Raising a lower bound with T1 and T2 operators, a few at a time: 5 electrons in 5 orbitals of H₃C···CH₃···CH=CH₂ with C1 1.75 Å from C5 and 2.21 Å from C9

The reacting complex H₃C···CH₃···CH=CH₂, with C1 1.75 Å from C5 and 2.21 Å from C9, in a straight line. Bond lengths in Å: C9–C10 1.32. We keep 5 electrons in 5 localized ROHF/6-31G orbitals of the doublet, and freeze the other 28. Filled in the mean field: 1 = σ(C1–C5), 2 = π(C9–C10). Half filled: 3 = sp(C9). Empty: 4 = π*(C9–C10), 5 = σ*(C1–C5).

Let a_p and b_p remove an up and a down electron from orbital p, and E_pq = a_p†a_q + b_p†b_q. Then H = Σ h_pq E_pq + ½ Σ (pq|rs) (E_pq E_rs − δ_qr E_ps) is defined by these rounded integrals, with h_pq = h_qp and (pq|rs) = (qp|rs) = (rs|pq). Any others are set to zero. That can drop small repulsion integrals, apart from their mean field, which we add to h. With that and the rounding, this H is only a model of the active space. Energies are in millihartree.
h11 = −1653, h22 = −1519, h33 = −1577, h44 = −1265, h55 = −1050, h13 = 88, h15 = −88, h24 = −138, h35 = −24
(11|11) = 568, (11|22) = 159, (11|33) = 232, (11|44) = 164, (11|55) = 544, (22|22) = 450, (22|33) = 386, (22|44) = 464, (22|55) = 169, (33|33) = 561, (33|44) = 424, (33|55) = 250, (44|44) = 503, (44|55) = 176, (55|55) = 566
(13|13) = 28, (15|15) = 146, (23|23) = 18, (24|24) = 140, (34|34) = 28, (35|35) = 26
(11|13) = 60, (11|15) = 5, (11|24) = 23, (11|35) = −45, (22|13) = −43, (22|15) = 21, (22|24) = −5, (22|35) = 46, (33|13) = −65, (33|15) = 30, (33|24) = 108, (33|35) = 68, (44|13) = −49, (44|15) = 22, (44|24) = 8, (44|35) = 53, (55|13) = 51, (55|15) = 26, (55|24) = 28, (55|35) = −39
(12|23) = −3, (12|34) = −4, (13|15) = −26, (13|24) = −16, (13|35) = −24, (14|23) = −3, (14|34) = −5, (15|24) = 5, (15|35) = 28, (23|25) = 3, (23|34) = 21, (23|45) = 4, (24|35) = 19, (25|34) = 4, (34|45) = 5

E₀ is the lowest energy of this finite-basis H for 5 electrons with total spin 1/2. ⟨H⟩ is linear in the moments γ_pq = ⟨E_pq⟩ and Γ(pq|rs) = ⟨E_pq E_rs⟩ − δ_qr γ_ps, the spin-free one- and two-electron reduced density matrices (RDMs). As H is real, we can take the state to be real, with γ_pq = γ_qp and Γ(pq|rs) = Γ(rs|pq) = Γ(qp|sr). Minimizing ⟨H⟩ over all values of the moments that meet a chosen set of necessary conditions is a semidefinite program, and gives a lower bound (the variational 2-RDM method, or bootstrap).

Our operators are the excitations E_pq, the triplet excitations M_pq = √6 b_p†a_q, the singlet pairs S_pq = b_q a_p + b_p a_q, the triplet pairs T_pq = √6 a_q a_p, the hole pairs S† and T†, and c_p = √2 a_p and c†. The square roots only clear fractions. Averaging a state over all directions of its spin leaves γ and Γ unchanged, so we always do so, for trial states too. Then γ and Γ determine the averages of our operators' products, through ⟨a_p†a_q⟩ = γ_pq/2, ⟨a_p†b_r†b_s a_q⟩ = [2Γ(pq|rs) + Γ(ps|rq)]/6 and ⟨a_p†a_r†a_s a_q⟩ = [Γ(pq|rs) − Γ(ps|rq)]/6, and the same with a and b exchanged.

The N-representability conditions that we impose are:
- Sum rules, two for the number of electrons and one for the total spin: Σ γ_pp = 5, Σ_r Γ(pq|rr) = 4γ_pq and Σ Γ(pq|qp) = −4.
- The square O†O has ⟨O†O⟩ ≥ 0 for every real combination O of the operators in a chosen basis, so that their moment matrix ⟨A†B⟩ is positive semidefinite. It has a block for each type of operator, and the constant 1 counts as type E. Complete blocks give the P (S, T), Q (S†, T†) and G (E, M) conditions.

For a cubic operator O, the three-body terms cancel in the anticommutator {O†, O} = O†O + OO†, which we take as its square. So ⟨{O†, O}⟩ ≥ 0 is one more condition on the same moments (Erdahl). Cubic operators in the basis get blocks of their own, with entries ⟨{A†, B}⟩. The blocks Ec and Ma hold the products E_pq c_r (spin 1/2) and M_pq a_r (spin 3/2), and if complete they give the T2 condition. Sc and Ta hold S_pq c_r (spin 1/2) and T_pq a_r (spin 3/2), and give T1. Not all are independent, as S_pq c_r + S_qr c_p + S_rp c_q = 0.

This H is small enough to diagonalize, so we do that first. To make a trial state, we take the main kets of the exact lowest state, and optimize and round their amplitudes. This trial state, which we don't normalize, gives an upper bound. In its kets, pq creates the singlet pair a_p†b_q† + a_q†b_p†, pp creates a_p†b_p†, and a lone p creates a_p†.
ψ = 500|11 22 3⟩ − 105|11 44 3⟩ − 58|22 55 3⟩ − 50|11 23 4⟩ − 25|22 35 1⟩ − 22|11 24 3⟩ − 15|22 33 5⟩ + 14|22 55 1⟩ + 12|44 55 3⟩ − 11|15 22 3⟩ − 7|11 24 5⟩ − 6|11 22 5⟩ + 6|22 33 1⟩ + 6|23 55 4⟩ + 5|35 44 1⟩ − 4|24 33 1⟩ + 3|12 33 4⟩ + 3|15 44 3⟩ + 3|24 55 3⟩ + 3|33 44 5⟩ − 3|44 55 1⟩ − 2|11 25 4⟩ − |15 24 3⟩
Its energy is U ≈ −5130.710, and its correlation energy, counted from its first ket, is 54. The orbitals hold 1.97, 1.90, 1.00, 0.10 and 0.03 electrons. By the gap we mean U minus the lower bound, and by a gain or loss a rise or fall of the lower bound. We also use E₀ to judge our progress and decide when to stop.

We start with every linear and quadratic operator in the basis. The bound is then −5135.62.

At each step we look for single operators or small groups that would rule out the current minimizer, and shortlist them, mainly by cheap estimates that use ψ. We try each candidate by solving again, and keep the one that raises the bound most per operator. Those that we show or work through are picked afterwards: the winner, and a sample that favours large gains and violations. Choices are made before rounding, and ties or very near ties are broken arbitrarily. Gains, losses and computed bounds follow from the rounded gaps, so a very small gain or loss shows as zero. Moments, matrix entries, weights and other diagnostics are each rounded from unrounded values, so they can disagree in the last digits, or show as zero when small. Numbers are computed in floating point unless they are called proved. Proved bounds are rounded outwards, and the windows between them come from the printed numbers, as do percentages. By the minimizer we mean the optimal moments, taken near their analytic centre if they aren't unique.

In tables, O combines the new operators, and perhaps some already in the basis, so that its square has a negative average at the minimizer.

Steps 1 to 9, showing only what we keep:
step | gap | add | O | ⟨{O†, O}⟩ | in ψ | gain
1 | 4.91 | E32c2, E32c4, E34c2, E34c4 | E32c4 − E34c2 − 0.2 E32c2 + 0.2 E34c4 | −0.24 | 0.007 | 1.66
2 | 3.25 | T23a4 | T23a4 | −0.026 | 0.0001 | 0.44
3 | 2.808 | T13a5 | T13a5 | −0.022 | 0 | 0.265
4 | 2.543 | E12c2 | E34c2 − 0.2 E12c2 + 0.13 E32c2 − 0.1 E34c4 | −0.0037 | 0.0034 | 0.125
5 | 2.418 | E52c2 | E32c4 − 0.13 E32c2 + 0.1 E34c4 − 0.05 E52c2 | −0.0025 | 0.0047 | 0.101
6 | 2.317 | E54c2 | E54c2 − 0.8 E32c4 − 0.2 E34c4 | −0.027 | 0.022 | 0.094
7 | 2.223 | E12c4 | E34c2 + 0.9 E12c4 + 0.2 E32c2 | −0.030 | 0.022 | 0.104
8 | 2.119 | T24a5 | T13a5 − 0.3 T24a5 | −0.0053 | 0.0025 | 0.100
9 | 2.019 | S15c3 | S15c3 | −0.0026 | 0.00013 | 0.080

Step 10. The gap is 1.939. We try 70 candidates, and show 4.
Gains from some candidates: S12c3 and S33c4 → 0.022; S12c5 and S34c5 → 0.009; S22c5 → 0.045; T12a4 → 0.053.
A larger group can help where its members can't. So when progress is slow, we may also add many of a block's operators at once, and repeatedly drop those that the certificate needs least. Of the groups along the way that are small enough for one step (never over 14) and keep over 15% of the gain that the pruning starts with, we take the one that gains most per operator. Blocks that are hardly violated or lack fewer than four operators are left out. A dash means that the operators added gain too little to be worth pruning, or that pruning left no such group. In block Ec the pruning starts from only 64 of the missing operators.
block | lowest eigenvalue if complete | missing operators | gain from all | group left by pruning | its gain | per operator
Ec | −0.038 | 117 | 1.677 | E11c1, E11c5, E22c1, E31c1, E31c5, E33c1, E33c5, E35c1, E35c5, E42c1, E42c5, E44c1 | 0.571 | 0.048
Ma | −0.021 | 50 | 0.597 | M11a3, M11a5, M13a5, M22a3, M23a4, M31a3, M33a5, M41a4, M42a3, M43a4, M44a5, M51a3, M51a5, M53a5 | 0.244 | 0.017
Sc | −0.063 | 49 | 1.306 | S15c4, S22c1, S22c3, S23c4, S33c4, S34c2, S35c2, S44c3 | 0.319 | 0.040
Ta | −0.011 | 7 | 0.101 | – | – | –
We keep T12a4, which takes three electrons from σ(C1–C5), π(C9–C10) and π*(C9–C10).

The dual solution is a certificate: it writes ⟨H⟩ as the bound plus nonnegative terms, such as weighted squares. A term's slack is its value in ψ, so the slacks add up to the gap and show where the bound, or ψ, falls short. In a tight certificate, an operator's square can therefore have a large weight only if the operator nearly annihilates ψ. A certificate's split into squares isn't unique, so squares that we quote in different places can come from different splits.

Step 11. The gap is 1.886. We try 70 candidates, and show 8.
Slack in each block or other part of the certificate, leaving out any that rounds to zero: E 0.92, M 0.42, S 0.18, S† 0.13, Ec 0.20, Sc 0.01, Ta 0.03.
Terms with most slack, taking at most one from each block: the square of E55 + 0.98 E11 + 0.68 E24 − 1.64 + … with weight 163 has 0.40; the square of M15 − 0.17 M55 − 0.12 M11 − 0.12 M51 + … with weight 170 has 0.28.
The minimizer has Γ(34|45) = 0.018 (0.002 in ψ; coefficient 10 in ⟨H⟩, counting every term with this moment) and Γ(55|55) = 0.032 (0.028 in ψ). For A = M53a5, B = M31a5 and C = M44a5,
⟨{A†, A}⟩ = 3γ55 − Γ(33|55) − 2Γ(35|53) − 3Γ(55|55) = −0.002
⟨{A†, B}⟩ = −3Γ(13|53) = −0.002, ⟨{B†, B}⟩ = 3γ33 − 2Γ(11|33) + Γ(11|55) − Γ(13|31) − Γ(15|51) − 2Γ(33|55) − Γ(35|53) = 0.006
⟨{A†, C}⟩ = −2Γ(34|45) − Γ(35|44) = −0.012, ⟨{B†, C}⟩ = −Γ(13|44) − 2Γ(14|43) = −0.015, ⟨{C†, C}⟩ = 3γ44 − 3Γ(44|44) − Γ(44|55) − 2Γ(45|54) = 0.034
So O = A + 0.6B + 0.5C has ⟨{O†, O}⟩ = −0.015, against 0.013 in ψ.
Adding M31a5, M44a5 and M53a5 gains 0.039, and separately they gain 0.000, 0.000 and 0.001.
Other candidates:
add | O | ⟨{O†, O}⟩ | in ψ | gain
E14c2 | E34c2 − 0.7 E14c2 − 0.11 E34c4 + 0.1 E32c2 | −0.0072 | 0.0070 | 0.051
M53a5 | M53a5 | −0.0020 | 0.0068 | 0.001
S12c3, S33c4 | S33c4 + 0.1 S12c3 | −0.014 | 0.020 | 0.005
S22c5 | S15c3 − 0.05 S22c5 | −0.00090 | 0.0013 | 0.046
S33c2, S33c4, S35c2 | S33c4 + 0.4 S33c2 − 0.3 S35c2 | −0.024 | 0.018 | 0.037
S33c5 | S33c5 | −0.021 | 0.0052 | 0.031
S44c5 | S15c3 + 0.01 S44c5 | −0.00073 | 0.00088 | 0.041
We keep E14c2, which takes two electrons from π(C9–C10) and π*(C9–C10) and puts one into σ(C1–C5). Since E14c2 puts an electron into the nearly full σ(C1–C5), and its adjoint puts an electron into the nearly full π(C9–C10), both nearly annihilate ψ, and its square averages to only 0.014 there. The new certificate has E14c2 in the square of E34c2 − 0.59 E32c4 + 0.23 E12c4 − 0.12 E14c2 + …, with weight 25, and its cross terms with E14c2 supply −3.6 of the coefficient −6 of Γ(12|23) in ⟨H⟩.

Step 12. The gap is 1.835. We try 69 candidates, and show 5.
Gains from some candidates: E41c2 → 0.041; S22c1 → 0.008; S22c5 → 0.039; S33c5 → 0.025; S44c5 → 0.035.
We again add many operators at once and prune them. In block Ec the pruning starts from only 64 of the missing operators.
block | lowest eigenvalue if complete | missing operators | gain from all | group left by pruning | its gain | per operator
Ec | −0.031 | 116 | 1.578 | E11c1, E15c1, E22c1, E31c1, E31c5, E33c5, E35c1, E35c5, E42c1, E42c5, E44c1 | 0.524 | 0.048
Ma | −0.021 | 50 | 0.512 | M11a3, M11a5, M13a5, M31a3, M31a5, M33a5, M41a2, M44a5, M51a3, M51a5, M53a5 | 0.193 | 0.018
Sc | −0.045 | 49 | 1.229 | S15c4, S22c3, S23c4, S33c4, S35c2, S44c3, S44c5, S45c2 | 0.287 | 0.036
Ta | −0.0068 | 6 | 0.033 | – | – | –
We keep E11c1, E15c1, E22c1, E31c1, E31c5, E33c5, E35c1, E35c5, E42c1, E42c5 and E44c1.

Step 13. The gap is 1.311. We try 51 candidates, and show 8.
The off-diagonal moments that lower the minimizer's energy most, relative to ψ, are γ13 = −0.023 (−0.016 in ψ; coefficient 176 in ⟨H⟩), Γ(11|13) = −0.019 (−0.011 in ψ; coefficient 120 in ⟨H⟩) and Γ(15|15) = −0.233 (−0.227 in ψ; coefficient 146 in ⟨H⟩).
The minimizer has Γ(33|55) = 0.028 (0.032 in ψ). For A = S33c5,
⟨{A†, A}⟩ = 8 − 8γ33 − 4γ55 + 4Γ(33|33) + 4Γ(33|55) = −0.015
So O = A has ⟨{O†, O}⟩ = −0.015, against 0.0052 in ψ.
Adding S33c5 gains 0.007.
Other candidates:
add | O | ⟨{O†, O}⟩ | in ψ | gain
E13c3 | E13c3 | −0.00072 | 0.0037 | 0.004
E41c2 | (no short one found with round coefficients and a sizeable violation) | – | – | 0.060
E41c5 | E41c5 | −0.0093 | 0.0057 | 0.007
M41a5 | M41a5 | −0.0083 | 0.011 | 0.008
S12c4 | S15c3 + 0.2 S12c4 | −0.00029 | 0.00074 | 0.006
S13c5 | S15c3 − 0.1 S13c5 | −0.00015 | 0.000092 | 0.004
S33c4 | S33c4 | −0.028 | 0.0094 | 0.023
We keep E41c2, which takes two electrons from σ(C1–C5) and π(C9–C10) and puts one into π*(C9–C10).

Step 14. The gap is 1.251. We try 69 candidates, and show 6.
Slack by part: E 0.53, M 0.16, S 0.05, S† 0.10, Ec 0.39, Ta 0.02.
Gains from some candidates: E51c1 → 0.030; S15c2 → 0.020; S25c4 → 0.004; S33c4 → 0.021; S33c5 → 0.009; T12a3, T12a5 and T13a4 → 0.007.
We again add many operators at once and prune them. In block Ec the pruning starts from only 64 of the missing operators.
block | lowest eigenvalue if complete | missing operators | gain from all | group left by pruning | its gain | per operator
Ec | −0.022 | 104 | 0.994 | E11c3, E13c1, E15c3, E22c5, E25c2, E33c1, E41c5, E45c1, E51c5, E53c5, E55c3 | 0.267 | 0.024
Ma | −0.018 | 50 | 0.183 | M11a3, M13a5, M21a2, M21a4, M24a5, M31a5, M33a5, M41a2, M41a4, M44a5, M51a3, M51a5, M53a5 | 0.070 | 0.0054
Sc | −0.047 | 49 | 0.652 | S15c2, S15c4, S33c4, S35c2 | 0.112 | 0.028
Ta | −0.0071 | 6 | 0.012 | – | – | –
We keep E51c1, which takes two electrons from σ(C1–C5) and puts one into σ*(C1–C5).

Step 15. The gap is 1.221. We try 69 candidates, and show 7.
Terms with most slack: the square of E31c5 − E35c1 − 0.76 E32c4 + 0.68 E34c2 + … with weight 31 has 0.35; the square of E55 + 0.99 E11 + 0.33 E13 − 2.31 + … with weight 239 has 0.28; the square of M24 − 0.2 M42 − 0.1 M35 − 0.1 M33 + … with weight 14 has 0.13.
The minimizer has Γ(44|55) = 0.024 (0.003 in ψ). For A = M41a5,
⟨{A†, A}⟩ = 3γ44 − 2Γ(11|44) + Γ(11|55) − Γ(14|41) − Γ(15|51) − 2Γ(44|55) − Γ(45|54) = −0.0069
So O = A has ⟨{O†, O}⟩ = −0.0069, against 0.011 in ψ.
Adding M41a5 gains 0.005.
Other candidates:
add | O | ⟨{O†, O}⟩ | in ψ | gain
E33c1 | E35c1 + 0.3 E33c1 − 0.28 E11c1 + 0.08 E35c5 − 0.06 E31c1 + 0.02 E42c1 | −0.00066 | 0.0028 | 0.029
E41c4 | (no short one found with round coefficients and a sizeable violation) | – | – | 0.034
S12c5, S34c5 | S12c5 − 0.06 S34c5 | −0.011 | 0.0087 | 0.012
S15c2 | S15c2 | −0.0067 | 0.0025 | 0.018
S25c1 | S25c1 | −0.011 | 0.0058 | 0.009
S33c4 | S33c4 | −0.027 | 0.0094 | 0.020
We keep E41c4, which takes two electrons from σ(C1–C5) and π*(C9–C10) and puts one into π*(C9–C10).

Step 16. The gap is 1.187. We try 69 candidates, and show 6.
Gains from some candidates: E22c5 → 0.003; E25c4 → 0.024; M41a5 → 0.008; S12c5 and S35c4 → 0.002; S15c2 → 0.021; S33c4 → 0.022.
We again add many operators at once and prune them. In block Ec the pruning starts from only 64 of the missing operators.
block | lowest eigenvalue if complete | missing operators | gain from all | group left by pruning | its gain | per operator
Ec | −0.023 | 102 | 0.930 | E11c3, E13c3, E22c3, E23c2, E23c4, E25c2, E41c5, E42c3, E43c2, E43c4, E44c5, E45c1, E55c3, E55c5 | 0.274 | 0.020
Ma | −0.016 | 50 | 0.153 | M11a3, M11a5, M21a2, M21a4, M31a3, M31a5, M33a5, M41a2, M41a4, M41a5, M44a5, M51a3, M51a5, M53a5 | 0.050 | 0.0036
Sc | −0.049 | 49 | 0.596 | S15c2, S15c4, S33c4, S35c2 | 0.108 | 0.027
Ta | −0.0074 | 6 | 0.014 | – | – | –
We keep S15c2, S15c4, S33c4 and S35c2.

Step 17. The gap is 1.079. We try 51 candidates, and show 7.
Gains from some candidates: E14c4 → 0.006; E21c4 → 0.003; E25c4 → 0.026; E52c4 → 0.004; E53c5 → 0.003; S11c5 → 0.006; S13c2 → 0.039.
We again add many operators at once and prune them. In block Ec the pruning starts from only 64 of the missing operators.
block | lowest eigenvalue if complete | missing operators | gain from all | group left by pruning | its gain | per operator
Ec | −0.010 | 102 | 0.822 | E11c3, E13c1, E13c3, E13c5, E23c2, E23c4, E43c2, E43c4, E53c1, E53c3, E53c5, E55c3 | 0.189 | 0.016
Ma | −0.010 | 50 | 0.090 | – | – | –
Sc | −0.012 | 45 | 0.488 | S11c3, S11c5, S13c5, S55c1, S55c3 | 0.108 | 0.022
We keep S13c2, which takes three electrons from σ(C1–C5), π(C9–C10) and sp(C9).

Step 18. The gap is 1.040. We try 67 candidates, and show 8.
The minimizer has γ55 = 0.0342 (0.0328 in ψ). For A = S15c3 and B = S24c3,
⟨{A†, A}⟩ = 4 − 2γ11 − 2γ33 − 2γ55 + Γ(11|33) + 2Γ(11|55) + 2Γ(15|51) + Γ(33|55) = 0.0001
⟨{A†, B}⟩ = 2Γ(12|54) + 2Γ(14|52) = 0.0024, ⟨{B†, B}⟩ = 4 − 2γ22 − 2γ33 − 2γ44 + Γ(22|33) + 2Γ(22|44) + 2Γ(24|42) + Γ(33|44) = 0.004
So O = A − 0.4B has ⟨{O†, O}⟩ = −0.0012, against 0.00050 in ψ.
Adding S24c3 gains 0.013.
Other candidates:
add | O | ⟨{O†, O}⟩ | in ψ | gain
E21c5, E23c1, E41c5 | E41c5 − 0.6 E21c5 − 0.1 E23c1 | −0.0038 | 0.0090 | 0.001
E25c4 | (no short one found with round coefficients and a sizeable violation) | – | – | 0.028
E52c4 | E32c4 + 0.6 E52c4 + 0.14 E34c4 − 0.13 E32c2 − 0.03 E52c2 | −0.0028 | 0.0054 | 0.007
M23a4, M43a4, M53a5 | M53a5 + 0.9 M43a4 − 0.06 M23a4 | −0.0051 | 0.012 | 0.001
S14c5 | S14c5 − 0.8 S15c4 | −0.0080 | 0.0094 | 0.002
S23c4, S34c2 | S15c3 + 0.4 S23c4 + 0.4 S34c2 | −0.0011 | 0.00050 | 0.014
S35c4 | S15c4 + 0.7 S15c2 − 0.5 S33c4 + 0.16 S35c2 + 0.03 S13c2 − 0.02 S35c4 | −0.00061 | 0.0016 | 0.009
We keep E25c4, which takes two electrons from π*(C9–C10) and σ*(C1–C5) and puts one into π(C9–C10).

Step 19. The gap is 1.012. We try 60 candidates, and show 9.
(a) The minimizer has Γ(11|44) = 0.187 (0.192 in ψ) and γ44 = 0.0996 (0.0979 in ψ). For A = S14c5 and B = S15c4,
⟨{A†, A}⟩ = 4 − 2γ11 − 2γ44 − 2γ55 + 2Γ(11|44) + Γ(11|55) + 2Γ(14|41) + Γ(44|55) = 0.000
⟨{A†, B}⟩ = −2 + γ11 + γ44 + γ55 − Γ(11|44) − Γ(11|55) − Γ(14|41) − Γ(15|51) + Γ(45|54) = 0.0072, ⟨{B†, B}⟩ = 4 − 2γ11 − 2γ44 − 2γ55 + Γ(11|44) + 2Γ(11|55) + 2Γ(15|51) + Γ(44|55) = 0.003
So O = A − 0.8B has ⟨{O†, O}⟩ = −0.010, against 0.0094 in ψ.
Adding S14c5 gains 0.002.
(b) The minimizer has γ55 = 0.0342 (0.0328 in ψ). For A = S15c3 and B = S24c3,
⟨{A†, A}⟩ = 4 − 2γ11 − 2γ33 − 2γ55 + Γ(11|33) + 2Γ(11|55) + 2Γ(15|51) + Γ(33|55) = 0.0002
⟨{A†, B}⟩ = 2Γ(12|54) + 2Γ(14|52) = 0.0026, ⟨{B†, B}⟩ = 4 − 2γ22 − 2γ33 − 2γ44 + Γ(22|33) + 2Γ(22|44) + 2Γ(24|42) + Γ(33|44) = 0.0048
So O = A − 0.4B has ⟨{O†, O}⟩ = −0.0011, against 0.00050 in ψ.
Adding S24c3 gains 0.012.
(c) The minimizer has γ44 = 0.0996 (0.0979 in ψ) and Γ(11|44) = 0.187 (0.192 in ψ). For A = S15c4, B = S33c4, C = S44c2 and D = S35c2,
⟨{A†, A}⟩ = 4 − 2γ11 − 2γ44 − 2γ55 + Γ(11|44) + 2Γ(11|55) + 2Γ(15|51) + Γ(44|55) = 0.0033
⟨{A†, B}⟩ = 4Γ(13|53) = 0.00205, ⟨{B†, B}⟩ = 8 − 8γ33 − 4γ44 + 4Γ(33|33) + 4Γ(33|44) = 0.0128
⟨{A†, C}⟩ = −2Γ(12|54) − 2Γ(14|52) = −0.0026, ⟨{B†, C}⟩ = −4Γ(23|43) = 0.0067, ⟨{C†, C}⟩ = 8 − 4γ22 − 8γ44 + 4Γ(22|44) + 4Γ(44|44) = 0.0088
⟨{A†, D}⟩ = Γ(13|42) = −0.0089, ⟨{B†, D}⟩ = 2Γ(24|53) = 0.0205, ⟨{C†, D}⟩ = 4Γ(34|54) = 0.0053, ⟨{D†, D}⟩ = 4 − 2γ22 − 2γ33 − 2γ55 + Γ(22|33) + Γ(22|55) + 2Γ(33|55) + 2Γ(35|53) = 0.127
So O = A − 0.7B + 0.6C + 0.2D has ⟨{O†, O}⟩ = −0.0018, against 0.0026 in ψ.
Adding S44c2 gains 0.027.
Gains from other candidates: E11c5 → 0.012; E25c2 → 0.004; E52c4 → 0.005; M23a4, M43a4 and M53a5 → 0.000; S13c4 → 0.003; S23c4 and S34c2 → 0.012.
We keep S44c2, which takes three electrons from π(C9–C10) and π*(C9–C10). Since S44c2 takes an electron from the nearly empty π*(C9–C10), and its adjoint puts an electron into the nearly full π(C9–C10), both nearly annihilate ψ, and its square averages to about 0 there. The new certificate has S44c2 in the square of S15c4 − 0.57 S33c4 + 0.52 S15c2 + 0.12 S44c2 + …, with weight 34, and its cross terms with S44c2 supply 19 of the coefficient 42 of Γ(23|43) in ⟨H⟩.

Step 20. The gap is 0.985. We try 59 candidates, and show 4.
Gains from some candidates: E11c5 → 0.014; E52c4 → 0.008; M11a3, M43a4 and M53a5 → 0.000; S35c4 → 0.011.
We again add many operators at once and prune them. In block Ec the pruning starts from only 64 of the missing operators.
block | lowest eigenvalue if complete | missing operators | gain from all | group left by pruning | its gain | per operator
Ec | −0.010 | 101 | 0.728 | E13c1, E13c3, E13c5, E15c5, E22c3, E23c4, E42c3, E43c2, E43c4, E44c3, E51c3, E53c1, E53c5, E55c5 | 0.256 | 0.018
Ma | −0.012 | 50 | 0.073 | M11a3, M13a5, M21a2, M22a3, M23a4, M33a5, M41a2, M42a3, M42a5, M43a4, M44a5, M51a3, M51a5, M53a5 | 0.034 | 0.0024
Sc | −0.013 | 43 | 0.403 | S11c3, S11c5, S13c5, S55c1, S55c3 | 0.126 | 0.025
We keep S11c3, S11c5, S13c5, S55c1 and S55c3.

Step 21. The gap is 0.859. We try 51 candidates, and show 7.
Gains from some candidates: E21c2 → 0.028; E21c5 and E41c5 → 0.005; M43a4 and M53a5 → 0.000; S14c3 → 0.005; S14c5 → 0.009; S33c5 → 0.021; S45c1 → 0.009.
We again add many operators at once and prune them. In block Ec the pruning starts from only 64 of the missing operators.
block | lowest eigenvalue if complete | missing operators | gain from all | group left by pruning | its gain | per operator
Ec | −0.013 | 101 | 0.603 | E22c3, E23c2, E23c4, E24c3, E33c1, E33c3, E42c3, E43c2, E43c4, E44c3, E53c3 | 0.214 | 0.019
Ma | −0.015 | 50 | 0.115 | M11a5, M13a5, M24a5, M31a3, M31a5, M33a5, M44a5, M51a5, M53a5 | 0.051 | 0.0057
Sc | −0.016 | 38 | 0.277 | S22c1, S22c3, S23c4, S33c2, S33c5, S34c1, S34c2, S44c3, S44c5, S45c2, S45c3 | 0.136 | 0.012
We keep E21c2, which takes two electrons from σ(C1–C5) and π(C9–C10) and puts one into π(C9–C10).

Step 22. The gap is 0.831. We try 69 candidates, and show 5.
Gains from some candidates: E13c3, E22c3 and E43c2 → 0.003; E51c5 → 0.003; E55c5 → 0.012; S14c5 → 0.002; S33c5 → 0.018.
We again add many operators at once and prune them. In block Ec the pruning starts from only 64 of the missing operators.
block | lowest eigenvalue if complete | missing operators | gain from all | group left by pruning | its gain | per operator
Ec | −0.010 | 100 | 0.575 | E22c3, E23c2, E23c4, E24c3, E33c1, E33c3, E42c3, E43c2, E43c4, E44c3, E53c3 | 0.194 | 0.018
Ma | −0.0064 | 50 | 0.091 | M11a3, M11a5, M13a5, M24a5, M31a3, M31a5, M33a5, M41a2, M51a3, M51a5, M53a5 | 0.036 | 0.0033
Sc | −0.013 | 38 | 0.252 | S22c1, S22c3, S23c4, S33c2, S33c5, S34c1, S34c2, S44c3, S44c5, S45c2, S45c3 | 0.115 | 0.010
We keep E22c3, E23c2, E23c4, E24c3, E33c1, E33c3, E42c3, E43c2, E43c4, E44c3 and E53c3.

At step 5 we also tried adding many operators at once and pruning them, but got no better small group. With 52 operators added, the bound is −5131.347 and the gap is 0.637. We stop here to keep the program small.

Gains from completing one block: Ec → 0.381; Ma → 0.025; Sc → 0.144; Ta → 0.000.
Completing every cubic block would leave a gap of 0.244.

To see which of the first 18 choices still matter, we take each out of the final basis in turn:
operators | gain when added | loss if removed now
E32c2, E32c4, E34c2, E34c4 | 1.66 | 0.071
T23a4 | 0.44 | 0.515
T13a5 | 0.265 | 0.558
E12c2 | 0.125 | 0.036
E52c2 | 0.101 | 0.015
E54c2 | 0.094 | 0.004
E12c4 | 0.104 | 0.000
T24a5 | 0.100 | 0.114
S15c3 | 0.080 | 0.052
T12a4 | 0.053 | 0.048
E14c2 | 0.051 | 0.001
E11c1, E15c1, E22c1, E31c1, E31c5, E33c5, E35c1, E35c5, E42c1, E42c5, E44c1 | 0.524 | 0.510
E41c2 | 0.060 | 0.024
E51c1 | 0.030 | 0.051
E41c4 | 0.034 | 0.011
S15c2, S15c4, S33c4, S35c2 | 0.108 | 0.270
S13c2 | 0.039 | 0.060
E25c4 | 0.028 | 0.029

The sum-of-squares certificate for the conditions that we chose, rounded to rational numbers and verified in exact arithmetic, proves E₀ ≥ −5131.347. These are some of its main squares:
weight | operator | slack
212 | E24 − 0.38 E11 − 0.37 E22 + 1.48 + … | 0.07
141 | S55 + 0.12 S11 + 0.08 S15 + 0.06 S13 + … | 0.01
37 | E35c1 − 0.77 E31c5 + 0.48 E23c2 − 0.34 E11c1 + … | 0.18
27 | S13c5 + 0.78 S11c5 + 0.28 S55c1 + 0.05 S55c3 + … | 0.02
19 | E43c4 + 0.55 E23c2 + 0.51 E44c3 − 0.4 E53c3 + … | 0.08
10 | E31c5 + 0.91 E34c2 − 0.76 E32c4 + 0.47 E23c2 + … | 0.07
To see why S55 and S11 go together, note that S55|22 55 3⟩ = S11|11 22 3⟩. These kets have amplitudes −58 and 500 in ψ, so they cancel in S55 + 0.12 S11. Its square averages to 0.0031 in ψ, against 0.056 for S55 alone.

With the trial state, we have proved −5131.347 ≤ E₀ ≤ −5130.709, a window of 0.638, or 1.2% of ψ's correlation energy. Our earlier diagonalization gave E₀ ≈ −5130.808, so the lower bound is off by 0.539 and the upper by 0.099.